Ising model on the trellis lattice, with J₁, J₂, J₂′ and J₅

The infinite trellis lattice has sites (0,0), (0,1), repeated with periods (2,0) and (1,2), with metric R² = x² + 3y². Each site has a spin σ = ±1, and H = Σ J σᵢσⱼ, counting each pair once, with couplings labelled by symmetry class.

class | R² | example | pairs per site
1 | 3 | (0,0) to (0,1) | 1/2
2 | 4 | (1,−1) to (0,0) | 1
2′ | 4 | (0,0) to (2,0) | 1
5 | 13 | (0,0) to (1,2) | 2

Bound the ground-state energy per site, E₀, for (J₁, J₂, J₂′, J₅) = (3, 1, 2, −1), (−3, −1, 3, 2) and (5, 1, 1, −1).

With spatial averages C = ⟨σᵢσⱼ⟩, the energy per site is E = (1/2)J₁C₁ + J₂C₂ + J₂′C₂′ + 2J₅C₅. An inequality that holds in every state of a small cluster can be averaged over all the cluster's symmetry images. That makes it a linear constraint on these moments in any configuration, periodic or not. Below, a, b, c, … are the values on a cluster's sites, in order, and brackets give the classes of their pairs. Each step adds a constraint that the last optimum violates, and minimizes E again. The steps were picked from a wider search, with the final certificate known.

For (3, 1, 2, −1), E = (3/2)C₁ + C₂ + 2C₂′ − 2C₅. Term by term, E ≥ −13/2 at the moments (C₁, C₂, C₂′, C₅) = (−1, −1, −1, 1).
On the triangle a (1,−2), b (0,0), c (2,0) [bc in class 2′; ab, ac in 5], ⟨(b+c−a)²⟩ = 3 + 2C₂′ − 4C₅ ≥ 1, as the sum is odd, so L₁ = 1 + C₂′ − 2C₅ ≥ 0. It was −2 at the last optimum; now linear programming gives E ≥ −9/2 at (−1, −1, −1, 0).
On the triangle a (0,0), b (0,1), c (1,2) [ab in 1; bc in 2; ac in 5], (a+b+c)² ≥ 1 gives L₂ = 1 + C₁ + C₂ + C₅ ≥ 0. It was −1; now E ≥ −7/2 at (−1, 0, −1, 0).
The certificate is E + 7/2 = (3/2)L₁ + L₂ + (1/2)(1 + C₁) + (1/2)(1 + C₂′), in which no term is negative. From above, a search of periodic cells suggests σ = −1 only where 2x − y ≡ 0, 3 mod 8 (4-site cell). Per cell 2 of 2, 2 of 4, 4 of 4 and 4 of 8 pairs are antiparallel, which matches the optimum, so E₀ = −7/2.
Relative to the ordering energy (a uniformly random configuration’s energy minus this one’s), 7/2, the gap went 86%, 29%, 0, and dropping one constraint reopens it to 86% (L₁) or 29% (L₂). For general couplings the multipliers are (J₂ − 2J₅)/2 on L₁, J₂ on L₂, (J₁ − 2J₂)/2 on (1 + C₁) and (2J₂′ + 2J₅ − J₂)/2 on (1 + C₂′). Varying J₂′ alone, the proof holds for J₂′ ≥ 3/2. Below 3/2 the structure is beaten by σ = −1 only where y ≡ 1 mod 2 (2-site cell), with moments (−1, −1, 1, 1).

For (−3, −1, 3, 2), E = −(3/2)C₁ − C₂ + 3C₂′ + 4C₅. With L₁ and L₂, E ≥ −19/2 at (1, 1, −1, −1).
On the sites of L₁, (a+b+c)² ≥ 1 gives L₃ = 1 + C₂′ + 2C₅ ≥ 0. It was −2; now E ≥ −11/2 at (1, 1, −1, 0).
On the sites of L₂, (a−b+c)² ≥ 1 gives L₄ = 1 − C₁ − C₂ + C₅ ≥ 0. It was −1; now E ≥ −9/2 at (1, 0, −1, 0).
The certificate is E + 9/2 = (3/2)L₃ + L₄ + (1/2)(1 − C₁) + (3/2)(1 + C₂′). Take σ = −1 only where 2x − y ≡ 0, 7 mod 8 (4-site cell). Per cell 0 of 2, 2 of 4, 4 of 4 and 4 of 8 pairs are antiparallel, which matches the optimum, so E₀ = −9/2.
Relative to the ordering energy, 9/2, the gap went 111%, 22%, 0, and dropping one constraint reopens it to 67% (L₃) or 22% (L₄). As C₂ = (1/2)L₃ − L₄ + (1 − C₁) − (1/2)(1 + C₂′), any configuration within ε of E₀ has −ε ≤ C₂ ≤ 2ε.

For (5, 1, 1, −1), E = (5/2)C₁ + C₂ + C₂′ − 2C₅. With L₁ to L₄, E ≥ −9/2 at (−1, −1, 1, 1).
The certificate is E + 9/2 = L₁ + (5/2)(1 + C₁) + (1 + C₂). Take σ = −1 only where y ≡ 1 mod 2 (2-site cell). Per cell 1 of 1, 2 of 2, 0 of 2 and 0 of 4 pairs are antiparallel, which matches the optimum, so E₀ = −9/2.
Relative to the ordering energy, 9/2, dropping one constraint reopens the gap to 44% (L₁). For general couplings the multipliers are J₂′ on L₁, 2J₂′ + 2J₅ on L₂, (J₁ − 4J₂′ − 4J₅)/2 on (1 + C₁) and J₂ − 2J₂′ − 2J₅ on (1 + C₂). Varying J₅ alone, the proof holds for −1 ≤ J₅ ≤ −1/2. Above −1/2 the structure is beaten by σ = −1 only where 2x − y ≡ 0, 3 mod 8 (4-site cell), with moments (−1, 0, −1, 0).

The searches whose results were kept took 0.4 s.